A lower bound from overlapping impurity models for a 12-site piece of the triangular lattice in the Hubbard model

The sites, with one orbital each, lie on a triangular grid:

 1   2       3
   4   5   6   7
 8   9  10
  11  12

The 21 nearest-neighbour bonds are 1–2, 4–5–6–7, 8–9–10, 11–12, 1–4, 2–4, 2–5, 3–6, 3–7, 4–8, 4–9, 5–9, 5–10, 6–10, 8–11, 9–11, 9–12 and 10–12. The Hamiltonian is H = −t Σ hᵢⱼ + U Σ nᵢ↑nᵢ↓, where hᵢⱼ = Σσ (c†ᵢσ cⱼσ + h.c.) hops along a bond. Here t = −1 and U = 6, so energies are in units of |t|.

We bound E₀, the lowest energy of this finite lattice model with 11 electrons, by writing H as small impurity models plus free electrons.

Bounds are rounded outwards (lower ones down, upper ones up). Gaps and their percentages come from the printed numbers.

The one-electron levels are −2.154, −2.081, −1.570, −1.341, −1, −0.825, −0.617, 0.217, 1.026, 2.050, 2.256 and 4.039, so 11 free electrons leave an open shell, with one in the orbital at −0.825. The best determinant found gives −6.495 and a Lanczos vector of spin 1/2 over 731,808 determinants gives E₀ ≤ −8.021. The difference, 1.526, serves as the correlation energy.

Let P be the spin-summed density matrix of free electrons at a temperature τ. For τ = 2, the best of seven tried for single sites, the chemical potential is −0.48 and the occupations, each rounded from its full value, are 1.40, 1.38, 1.27, 1.21, 1.13, 1.09, 1.03, 0.83, 0.64, 0.44, 0.41 and 0.19. In P, site i is tied to just one other orbital, its bath fᵢ ∝ Σ Pᵢⱼcⱼ over j ≠ i. Since 6n↑n↓ = 3(n − 1)² + 3(n − 1), we take from H, for each site, the two-orbital piece 3(nᵢ − 1)² − vΣσ(c†ᵢσfᵢσ + h.c.) + a(nᵢ − 1) + b(Σσ f†ᵢσfᵢσ − 1), with fᵢ normalized. What remains has no interaction, and the lowest energies of all the parts add up to a lower bound, although the fᵢ overlap. A piece's lowest energy is taken over all electron numbers. Below, fᵢ is row i of 100P, rounded and without its smallest entries, for the first of the equivalent sites; v, a and b are tuned; and the slack is the piece's mean in the symmetry-averaged trial state less its bound.

sites | fᵢ ∝ | v | a | b | energy ≥ | slack
1 | −22c₂ − 21c₄ + 2c₅ + 2c₉ | 0.55 | 1.5 | 0.25 | −0.4100 | 0.146
2 | −22c₁ − 21c₄ − 21c₅ + 2c₈ + 2c₉ + 2c₁₀ | 0.71 | 1.44 | 0.38 | −0.6121 | 0.169
3, 7 | −23c₇ − 22c₆ | 0.6 | 1.43 | 0.29 | −0.4668 | 0.155
4 | −21c₁ − 21c₂ − 21c₈ − 19c₅ − 19c₉ + 3c₁₀ + 2c₆ + 2c₁₁ + 2c₁₂ | 0.89 | 1.26 | 0.55 | −0.8553 | 0.190
5 | −21c₂ − 21c₆ − 20c₁₀ − 19c₄ − 19c₉ + 2c₁ + 2c₈ + 2c₁₁ + 2c₁₂ | 0.85 | 1.35 | 0.51 | −0.8044 | 0.206
6 | −22c₃ − 22c₇ − 21c₅ − 21c₁₀ + 2c₄ + 2c₉ | 0.74 | 1.34 | 0.35 | −0.6482 | 0.239
8 | −22c₁₁ − 21c₄ − 20c₉ + 2c₂ + 2c₅ + 2c₁₀ + 2c₁₂ | 0.71 | 1.42 | 0.38 | −0.6102 | 0.165
9 | −20c₈ − 20c₁₀ − 20c₁₁ − 20c₁₂ − 19c₄ − 19c₅ + 2c₁ + 2c₂ + 2c₆ | 0.95 | 1.18 | 0.61 | −0.9374 | 0.222
10 | −21c₆ − 21c₁₂ − 20c₅ − 20c₉ + 3c₄ + 2c₂ + 2c₈ + 2c₁₁ | 0.76 | 1.38 | 0.42 | −0.6748 | 0.183
11 | −22c₈ − 22c₁₂ − 20c₉ + 2c₄ + 2c₅ + 2c₁₀ | 0.64 | 1.42 | 0.32 | −0.5165 | 0.207
12 | −22c₁₁ − 21c₁₀ − 20c₉ + 2c₄ + 2c₅ + 2c₈ | 0.73 | 1.45 | 0.39 | −0.6399 | 0.182

The 12 pieces add up to at least −7.6424. H's one-body matrix less theirs has eigenvalues e = −2.322, −2.246, −1.924, −1.841, −1.714, −1.712, −1.709, −1.705, −1.604 (twice), −1.523 and −1.437, and the remainder is Σ e(n − 1) over those orbitals, plus (U/2)(11 − 12) = −3. With 11 electrons Σ e(n − 1) is at least −0.465, so E₀ ≥ −3 − 0.465 − 7.6424 = −11.1074. The 12 pieces' slacks add up to 2.219, which is 72% of the 3.0864 between this and the upper bound.

With P unrounded, τ sets how far the baths reach. A piece can also be a bond with its baths (orthogonalized to it and each other), any one-body terms and tuned shares of U. Each bound is found and verified in about 0.3 s for sites and 2.1 s for bonds, and gaps are shares of the correlation energy.

τ | neighbours' share of Σ Pᵢⱼ², i ≠ j | E₀ ≥ from 12 sites | gap | E₀ ≥ from 21 bonds | gap
0.1 | 76% | −13.434 | 355% | −10.717 | 177%
0.2 | 80% | −12.837 | 316% | −10.592 | 168%
0.3 | 83% | −12.347 | 283% | −10.442 | 159%
0.5 | 88% | −11.789 | 247% | −10.240 | 145%
0.7 | 91% | −11.398 | 221% | −10.121 | 138%
1 | 95% | −11.072 | 200% | −10.009 | 130%
2 | 99% | −11.018 | 196% | −9.941 | 126%

Without baths, the bounds and gaps are −16.973 (587%) for sites, −15.280 (476%) for bonds and −11.886 (253%) for triples. At best, −9.941 ≤ E₀ ≤ −8.021. At other U, the best of those temperatures give:

U | best determinant | E₀ ≤ | τ | E₀ ≥ from sites | gap | τ | E₀ ≥ from bonds | gap
0.5 | −15.8198 | −15.8621 | 0.5 | −16.1851 | 764% | 0.1 | −16.0024 | 332%
1 | −14.534 | −14.705 | 1 | −15.349 | 377% | 0.1 | −15.045 | 199%
2 | −12.150 | −12.680 | 2 | −13.919 | 234% | 0.7 | −13.527 | 160%
4 | −8.375 | −9.746 | 2 | −12.070 | 170% | 1 | −11.288 | 112%
8 | −5.649 | −7.012 | 2 | −10.368 | 246% | 2 | −9.107 | 154%